12 repelling beads joined by 18 springs

Classical beads a to l move in three dimensions. Each of the springs ab, bc, bh, cd, cf, cg, de, dh, di, ef, el, fg, fi, gh, gj, hi, ij, jk has the energy r²/2, and each of the 66 pairs of beads adds 1/r, r being their distance. Springs can cross. Enclose the lowest energy E₀.

Bounds are rounded outwards (lower ones down, upper ones up), the best c down, and energies in other dimensions up. Gaps come from the printed bounds.

For any w > 0, 1/r ≥ m(w) − wr²/2 with m = (3/2)w^(1/3), and equality at w = 1/r³. Giving each pair a weight w leaves Σ m(w) plus a quadratic form in the positions, with the matrix Ω = L − L(w), where L is the springs' graph Laplacian and L(w) that of the weights. So Ω ⪰ 0 proves E₀ ≥ Σ m(w).

Equal weights. The degrees are 1, 3, 4, 4, 3, 4, 4, 4, 4, 3, 1, 1, and det(λ − L) = λ(λ − 1)(λ − 3)(λ − 4)(λ⁴ − 14λ³ + 64λ² − 105λ + 39)². Its lowest nonzero root, 0.5162, must cover the eigenvalue 12w of L(w), so w = 0.04301 (rounded down) and E₀ ≥ 34.68.

Paths. There are 18, 24, 15, 6, 3 pairs at graph distances D = 1, 2, 3, 4, 5. Try w = c/D³. By Cauchy–Schwarz a pair's r² is at most D times the sum of r² along a shortest path, so it loads each spring there by c/D², shared equally among such paths. The loads, divided by c, are
bc bh de ef gj ij: 1 + (10/3)/4 + 3/9 + 2/16 + 1/25 = 2.3317
ab el jk: 1 + 2/4 + 4/9 + 2/16 + 2/25 = 2.1494
cd fi gh: 1 + (8/3)/4 + (4/3)/9 + (2/3)/16 + (1/3)/25 = 1.8698
cf cg dh di fg hi: 1 + (7/3)/4 + (11/6)/9 + (2/3)/16 + (1/3)/25 = 1.842
Loads up to 1 keep Ω ⪰ 0, so c ≈ 0.4289. The unrounded c gives m ≈ 1.1312, 0.5656, 0.3771, 0.2828, 0.2262 and E₀ ≥ 41.96. Testing Ω directly allows c = 0.5074, for 44.38.

Free weights. E is convex in the Gram matrix of the beads, so its minimum in 11 dimensions is easy to find, and its unrounded distances give the best w, here rounded down.
pairs | D | r | w | m
ab el jk | 1 | 1.309 | 0.446 | 1.1460
bc bh de ef gj ij | 1 | 1.414 | 0.353 | 1.0601
cd fi gh | 1 | 1.290 | 0.466 | 1.1629
cf cg dh di fg hi | 1 | 1.239 | 0.525 | 1.2101
ac ah dl fl gk ik | 2 | 2.655 | 0.0534 | 0.5649
bd bg ce ei fj hj | 2 | 2.135 | 0.102 | 0.7008
bf bi cj dj eg eh | 2 | 2.595 | 0.0572 | 0.5779
ch df gi | 2 | 1.223 | 0.546 | 1.2260
ci dg fh | 2 | 1.763 | 0.182 | 0.8501
ad ag cl fk hk il | 3 | 3.371 | 0.0261 | 0.4449
af ai ck dk gl hl | 3 | 3.876 | 0.0171 | 0.3864
be bj ej | 3 | 3.310 | 0.0275 | 0.4528
ae aj bk bl ek jl | 4 | 4.491 | 0.011 | 0.3336
ak al kl | 5 | 5.577 | 0.00576 | 0.2689
Ω has the diagonal 0.327, 1.453, 1.147, 1.147, 1.453, 1.147, 1.147, 1.147, 1.147, 1.453, 0.327, 0.327, and exact elimination finds only the positive pivots 0.327, 0.515, 0.537, 0.834, 1.04, 0.641, 0.181, 0.110, 0.02, 0.05, 0.0008. So E₀ ≥ 46.992. Weights of 14 digits (0.01 s) give 47.018990, and with the best of 150 descents in 3D,
47.018990 ≤ E₀ ≤ 47.018991.

Relative to the upper bound, the gap is 26% with equal weights, 11% with paths, 5.6% with the best c and under 0.0001% with free weights. The relaxed optimum spans 3 dimensions (numerically), with Σx² = 22.6, 22.6, 1.60 along its principal axes. The best energies found in 1D (64.1909) and in 2D (48.2964) obey the same bound.